Lehmann's bounds on two ¹A₁′ levels of two electrons on six charges 1/2 (centred pentagon, R = 3 bohr)

Two electrons move in the continuum around fixed point charges: X(2), X(3), X(4), X(5) and X(6) go round a regular pentagon, at a distance R from X(1) at its centre, where R = 3. In atomic units Ĥ = h₁ + h₂ + 1/r₁₂, with h = −∇²/2 − (1/2)/r_X(1) − (1/2)/r_X(2) − (1/2)/r_X(3) − (1/2)/r_X(4) − (1/2)/r_X(5) − (1/2)/r_X(6). Energies omit the Coulomb energy among the centres, 5·(1/4)/3 + 5·(1/4)/3.527 + 5·(1/4)/5.706 ≈ 0.990. The point group is D5h, with X(1) at (0, 0, 0) and X(2) at (3.00, 0, 0) and the others placed by symmetry. In the sector ¹A₁′ (totally symmetric), the levels are E₀ ≤ E₁ ≤ …, with each multiplet counted once. Enclose the lowest few together.

Energy bounds are rounded outwards (lower ones and ρ down, upper ones up), and certified gaps are rounded up. The height above E₀ and its percentage come from the printed bounds.

The states of h below −0.211 are counted by the eigenvalues above 1 of its Birman–Schwinger kernel. Expanding that in 1224 Sturmians, with a bound on the rest, shows that eigenvalue number 29 is at most 0.968, so there are only 28: 5×a₁′ + 4×e₁′ + 3×a₂″ + 3×e₂′ + 2×e₁″ + e₂″. Gaussian orbitals |i⟩ approximate those, and 2×e₂′ + 2×a₁′ + e₁″ + e₁′ more allow for correlation. Bounds on their residuals prove h ≥ Σ eᵢ|i⟩⟨i| − 0.211(1 − P), where P projects on all 38. These are the main ones used below, with their radius about the centre of charge, their mean inverse distance from each kind of centre (which shows where they sit) and their e:

orbital | √⟨r²⟩ | ⟨1/r_X(1)⟩ | ⟨1/r_X(2)⟩ | e
1a₁′ | 2.40 | 0.63 | 0.34 | −0.9322
1e₁′ | 3.36 | 0.36 | 0.34 | −0.7125
1a₂″ | 3.67 | 0.34 | 0.25 | −0.5559
2a₁′ | 4.17 | 0.46 | 0.28 | −0.5314
3a₁′ | 5.1 | 0.23 | 0.21 | −0.3937
4a₁′ | 7.8 | 0.23 | 0.17 | −0.2989
5a₁′ | 9.3 | 0.14 | 0.13 | −0.2359

Without repulsion a configuration has its bare energy, the sum of its e. A state with an electron outside P is only known to lie above −0.9322 − 0.211 = −1.1432, a ceiling on every bound from these orbitals. Bazley's projection restores part of the repulsion: by Cauchy–Schwarz, 1/r₁₂ is at least the operator that is (Q r₁₂ Q)⁻¹ on a set Q of configurations and 0 elsewhere, so that replacement lowers every level.

Alone in Q, a configuration is lifted by 1/⟨r₁₂⟩, which is less than its true ⟨1/r₁₂⟩, while the others stay at their bare energies. The lowest few are:

sector | configuration | bare | ⟨r₁₂⟩ | bare + 1/⟨r₁₂⟩ | ⟨1/r₁₂⟩
¹A₁′ | (1a₁′)² | −0.9322 − 0.9322 = −1.8644 | 3.096 | −1.54 | 0.420
¹A₁′ | 1a₁′ 2a₁′ | −0.9322 − 0.5314 = −1.4636 | 4.243 | −1.23 | 0.362
¹A₁′ | (1e₁′)² | −0.7125 − 0.7125 = −1.4250 | 4.245 | −1.19 | 0.344
¹A₁′ | 1a₁′ 3a₁′ | −0.9322 − 0.3937 = −1.3259 | 5.308 | −1.14 | 0.230
¹A₁′ | 1a₁′ 4a₁′ | −0.9322 − 0.2989 = −1.2311 | 7.555 | −1.10 | 0.189
¹A₁′ | 1a₁′ 5a₁′ | −0.9322 − 0.2359 = −1.1681 | 8.998 | −1.06 | 0.141
¹A₁′ | (1a₂″)² | −0.5559 − 0.5559 = −1.1118 | 4.756 | −0.90 | 0.276

That projection supplies a ρ ≤ Eₙ. Take the lowest n Ritz functions ψ of K correlated Gaussians, with upper bounds λ and residuals r = (Ĥ − λ)ψ. If their matrix of (Ĥ − x)(Ĥ − ρ) has k negative eigenvalues, then at least k levels lie between x and ρ, so Eₙ₋ₖ > x. That is Lehmann's bound. Even with half its kinetic energy, h is certified to stay above −1.11. So with T the electrons' kinetic energy and any s > 0, Ĥ + c ≥ (T + s)/2 for c = 2.22 + s/2. Dividing the product by Ĥ + c gives a weighted bound, in which (ρ + c)μ takes the place of ‖r‖² when x is near λ, for a certified μ ≥ 2⟨r|(T + s)⁻¹|r⟩. For comparison, "one by one" estimates the gap from applying that to single functions from the top down, each taking as its ρ the better of the result for the level above and Bazley's bound on it.

¹A₁′ has 7·8/2 (a₁′⊗a₁′) + 5·6/2 (e₁′⊗e₁′) + 3·4/2 (a₂″⊗a₂″) + 5·6/2 (e₂′⊗e₂′) + 3·4/2 (e₁″⊗e₁″) + 1·2/2 (e₂″⊗e₂″) = 71 configurations. With Q made from the lowest orbitals:

orbitals | size of Q | E₀ ≥ | E₁ ≥ | E₂ ≥
1 | 1 | −1.5415 | −1.4636 | −1.4250
3 | 2 | −1.5363 | −1.4636 | −1.3259
4 | 3 | −1.5348 | −1.4636 | −1.3259
5 | 5 | −1.5300 | −1.3259 | −1.2311
9 | 7 | −1.5296 | −1.3259 | −1.2311
14 | 14 | −1.5286 | −1.2311 | −1.2012
20 | 24 | −1.5274 | −1.2020 | −1.1681
28 | 41 | −1.5270 | −1.2008 | −1.1546
33 | 56 | −1.5257 | −1.1980 | −1.1540
38 | 71 | −1.5242 | −1.1949 | −1.1530

Take n = 2, ρ = −1.153, s = 0.5 and c = 2.47. In brackets is each Ritz value's gap to its weighted lower bound, with both rounded outwards:

K | λ₀ | λ₁ | seconds
4 | −1.500 (0.791) | −1.160 (0.459) | 0.6
8 | −1.512 (0.132) | −1.179 (0.378) | 1.5
16 | −1.5172 (0.0123) | −1.1850 (0.1470) | 4.1
32 | −1.5184 (0.0026) | −1.1866 (0.0351) | 10
64 | −1.51870 (0.00033) | −1.1869 (0.0058) | 34
128 | −1.518734 (0.000038) | −1.18703 (0.00068) | 130

At K = 128, the certified gaps compare with the estimates from the matrix's diagonal alone:

level | ‖r‖²/(ρ − λ) | unweighted gap | μ(ρ + c)/(ρ − λ) | weighted gap | one by one
E₀ | 0.00379/0.365734 ≈ 0.010 | 0.011 | 1.05×10⁻⁵·1.317/0.365734 ≈ 3.8×10⁻⁵ | 0.000038 | 4.1×10⁻⁵
E₁ | 0.00334/0.03403 ≈ 0.098 | 0.099 | 1.74×10⁻⁵·1.317/0.03403 ≈ 0.00067 | 0.00068 | 0.00067

level | leading configurations (uncertified) | best enclosure | height above E₀
E₀ | (1a₁′)² 86%, 1a₁′ 2a₁′ 7% | [−1.518772, −1.518734] | —
E₁ | 1a₁′ 2a₁′ 53%, 1a₁′ 4a₁′ 21% | [−1.18771, −1.18703] | [0.331024, 0.331742] (±0.11%)